Inner projections for two charged anyons with statistics parameter 2/5 in a trap

Two anyons in a plane gain the phase exp(iπα), α = 2/5, on exchange, and their wavefunction vanishes at contact. They have H = ½(p₁² + p₂² + r₁² + r₂²) + V in oscillator units, with V = 0.8/r at distance r. E is the second level with relative angular momentum α and an unexcited centre of mass.

Bounds are rounded outwards (lower ones down, upper ones up). Gaps come from the printed numbers.

Write the state as f(r) times the free r^(2/5) exp(−r²/4). On f, H = 12/5 + K + V, and means ⟨…⟩ have the weight r^(9/5) exp(−r²/2). Here Krᵏ = k rᵏ − k(k + 4/5) rᵏ⁻², so Kr = −(9/5)/r + r and Kr² = −28/5 + 2r². Its levels are 0, 2, 4, 6, … ⟨Krᵏ⟩ = 0 and ⟨r⟩ = μ = √2 Γ(19/10)/Γ(7/5) ≈ 1.532963 give ⟨r⁻¹⟩ = (5/9)μ, ⟨r²⟩ = 14/5, ⟨r³⟩ = (19/5)μ, ⟨r⁴⟩ = 336/25 and ⟨r⁵⟩ = (551/25)μ.

Schwarz's inequality gives V ≥ |g⟩⟨g|/⟨g²/V⟩ for any g. Choosing g = (K − ε)f makes this weaker repulsion solvable: it lifts as many of K's levels above ε as the quadratic form G = ⟨fg⟩ + ⟨g²/V⟩ has negative directions. Try f = 1 − (5/14)r², with Kf = 2 − (5/7)r² and 1/V = r/0.8:
⟨f²⟩ = ⟨1 − (5/7)r² + (25/196)r⁴⟩ = 1 − 2 + 12/7 = 5/7
⟨rf²⟩ = ⟨r − (5/7)r³ + (25/196)r⁵⟩ = μ − (19/7)μ + (551/196)μ = (215/196)μ.
So G ≈ 2.1020(ε − 2)² − 0.71429(ε − 2), negative from 2.000 to 2.340. Hence E − 12/5 ≥ 2.339.

At ε = 2.504, one of two levels must be lifted:
f = 1 + 0.73r − 0.704r²
g = −1.314/r + 1.4384 − 1.09792r + 0.354816r²
⟨fg⟩ ≈ ⟨−1.314/r + 0.47918 + 0.877168r − 1.459299r² + 1.031951r³ − 0.2497905r⁴⟩ ≈ −0.72706
⟨g²/V⟩ ≈ ⟨2.158245/r − 4.725144 + 6.19291r − 5.113691r² + 2.782704r³ − 0.973899r⁴ + 0.157368r⁵⟩ ≈ 0.72576.
G ≈ −0.00130 < 0, so E − 12/5 ≥ 2.504. Bazley's projection on 2, 3, 4, 8 and 16 of K's eigenfunctions gives 2.399, 2.460, 2.483, 2.512 and 2.524.

Building f from the first n of 1, r, r², …, with Rayleigh–Ritz in the same, encloses E − 12/5. Gaps are relative to V's shift of this level, about 0.537.
n | lower | upper | gap | time
3 | 2.504 | 2.542 | 7.1% | 10 ms
4 | 2.53626 | 2.53656 | 0.056% | 10 ms
6 | 2.53653001 | 2.53653038 | 6.9×10⁻⁵% | 20 ms
8 | 2.5365303595 | 2.5365303608 | 2.4×10⁻⁷% | 30 ms
So 4.9365303595 ≤ E ≤ 4.9365303608.